An expectation value from energy bounds for a cosh-type well in two-dimensional hyperbolic space

(a) A particle in two-dimensional hyperbolic space of curvature −1 has H = −∇² + V with V = 2 cosh²r (ħ²/2m = 1), where r is the distance from a fixed point. E₀ is its lowest energy. Enclose ⟨cosh²r⟩₀, the average in the eigenstate of energy E₀.
(b) As in (a), with V = 9 cosh²r.

Bounds are rounded outwards (lower ones down, upper ones up). Gaps and percentages come from the rounded numbers as printed.

(a) The ground state has no node, so work among radial states. Here ∇²ψ = ψ″ + ψ′ coth r, with weight sinh r. Put y = sech²r ∈ (0, 1], so that y′ = −2y tanh r, tanh²r = 1 − y and V = 2/y.

If H + λO ≥ e, then E₀ + λ⟨O⟩₀ ≥ e. With an upper bound on E₀, each sign of λ bounds ⟨O⟩₀ from one side. Here O = 1/y. Take ψ = (1 − y/2)φ with φ = (sech r)^(7/2), so that ψ′/φ = (11y/4 − 7/2) tanh r. Averaging over the normalized φ², ⟨yⁿ⁺¹⟩/⟨yⁿ⟩ = (n + 3)/(n + 4), so ⟨1/y⟩ = 3/2, ⟨y⟩ = 3/4, ⟨y²⟩ = 3/5 and ⟨y³⟩ = 1/2. Then
  norm = ⟨1 − y + y²/4⟩ = 1 − 3/4 + 3/20 = 2/5
  kinetic = ⟨49/4 − 63y/2 + 429y²/16 − 121y³/16⟩ = 49/4 − 189/8 + 1287/80 − 121/32 = 149/160
  potential = ⟨2/y − 2 + y/2⟩ = 3 − 2 + 3/8 = 11/8
and E₀ ≤ (149/160 + 11/8)/(2/5) = 369/64 < 5.766.

For real W(r), integrating ‖ψ′ + Wψ‖² by parts gives H = A†A + U, with A = d/dr + W and U = V + div W − W², where div W = W′ + W coth r. As A†A ≥ 0, H ≥ inf U, and a number lies under U if the difference can be written with no negative term.

With λ = 3/2, V becomes 7/(2y). For W = (29/6 − 9y/2 + 2y²) tanh r,
  div W = 29/6 + 28y/3 − 39y²/2 + 10y³ and W² = 841/36 − 2407y/36 + 997y²/12 − 691y³/12 + 22y⁴ − 4y⁵
  U = 7/(2y) − 667/36 + 2743y/36 − 1231y²/12 + 811y³/12 − 22y⁴ + 4y⁵
  y(U − 16415/2048) = 7/2 − 489239y/18432 + 2743y²/36 − 1231y³/12 + 811y⁴/12 − 22y⁵ + 4y⁶ = (y − 7/8)²[(y − 3/8)²[4(y − 3/2)² + 425/24] + 2(y − 77/128)² + 4793/516096] + (1331/7168)(y − 7/12)² ≥ 0
so H + (3/2)O ≥ 16415/2048 > 8.015. Hence ⟨O⟩₀ ≥ (16415/2048 − 5.765625)/(3/2) = 4607/3072 > 1.499.

With λ = −3/2, V becomes 1/(2y). For W = (7/3 − 8y/3 + 3y²/2) tanh r,
  div W = 7/3 + 5y − 25y²/2 + 15y³/2 and W² = 49/9 − 161y/9 + 239y²/9 − 199y³/9 + 41y⁴/4 − 9y⁵/4
  U = 1/(2y) − 28/9 + 206y/9 − 703y²/18 + 533y³/18 − 41y⁴/4 + 9y⁵/4
  y(U − 5/2) = 1/2 − 101y/18 + 206y²/9 − 703y³/18 + 533y⁴/18 − 41y⁵/4 + 9y⁶/4 = (y − 4/5)²[(y − 1/5)²[(9/4)(y − 23/18)² + 3787/400] + 2(y − 379/1200)² + 307/16000] + (1/8)(y − 2/5)² + (34/9375 − y/3125) ≥ 0
so H − (3/2)O ≥ 5/2 = 2.5. Hence ⟨O⟩₀ ≤ (5/2 − 5.765625)/(−3/2) = 209/96 < 2.178.

So 1.499 ≤ ⟨cosh²r⟩₀ ≤ 2.178, a gap of 73% of the observable's standard deviation (0.925). Numerically (uncertified) ⟨cosh²r⟩₀ ≈ 1.7256. On the same scale the lower bound misses it by 24%, and the upper by 49%.

(b) Put y = sech²r ∈ (0, 1], so that y′ = −2y tanh r, tanh²r = 1 − y and V = 9/y.

Take ψ = (1 − y/2)φ with φ = (sech r)^(11/2), so that ψ′/φ = (15y/4 − 11/2) tanh r. Averaging over the normalized φ², ⟨yⁿ⁺¹⟩/⟨yⁿ⟩ = (n + 5)/(n + 6), so ⟨1/y⟩ = 5/4, ⟨y⟩ = 5/6, ⟨y²⟩ = 5/7 and ⟨y³⟩ = 5/8. Then
  norm = ⟨1 − y + y²/4⟩ = 1 − 5/6 + 5/28 = 29/84
  kinetic = ⟨121/4 − 143y/2 + 885y²/16 − 225y³/16⟩ = 121/4 − 715/12 + 4425/112 − 1125/128 = 3727/2688
  potential = ⟨9/y − 9 + 9y/4⟩ = 45/4 − 9 + 15/8 = 33/8
and E₀ ≤ (3727/2688 + 33/8)/(29/84) = 14815/928 < 15.965. That decimal is used below.

With λ = 3, V becomes 12/y. For W = (6 − 13y/6) tanh r,
  div W = 6 + 49y/6 − 13y²/2 and W² = 36 − 62y + 1105y²/36 − 169y³/36
  U = 12/y − 30 + 421y/6 − 1339y²/36 + 169y³/36
  y(U − 98/5) = 12 − 248y/5 + 421y²/6 − 1339y³/36 + 169y⁴/36 = (y − 2/3)²[(1 − y)(1417/54 − 169y/36) + 16/27] + (2/27 − 89y/1215) ≥ 0
so H + 3O ≥ 98/5 = 19.6. Hence ⟨O⟩₀ ≥ (98/5 − 15.965)/3 = 727/600 > 1.211.

With λ = −3, V becomes 6/y. For W = (43/10 − 3y/2) tanh r,
  div W = 43/10 + 29y/5 − 9y²/2 and W² = 1849/100 − 3139y/100 + 303y²/20 − 9y³/4
  U = 6/y − 1419/100 + 3719y/100 − 393y²/20 + 9y³/4
  y(U − 23/2) = 6 − 2569y/100 + 3719y²/100 − 393y³/20 + 9y⁴/4 = (y − 3/5)²[(1 − y)(147/10 − 9y/4) + 11/5400] + (289/216)(y − 309/425)² ≥ 0
so H − 3O ≥ 23/2 = 11.5. Hence ⟨O⟩₀ ≤ (23/2 − 15.965)/(−3) = 893/600 < 1.489.

So 1.211 ≤ ⟨cosh²r⟩₀ ≤ 1.489, a gap of 72% of the observable's standard deviation (0.385). Numerically (uncertified) ⟨cosh²r⟩₀ ≈ 1.3361. On the same scale the lower bound misses it by 32%, and the upper by 40%.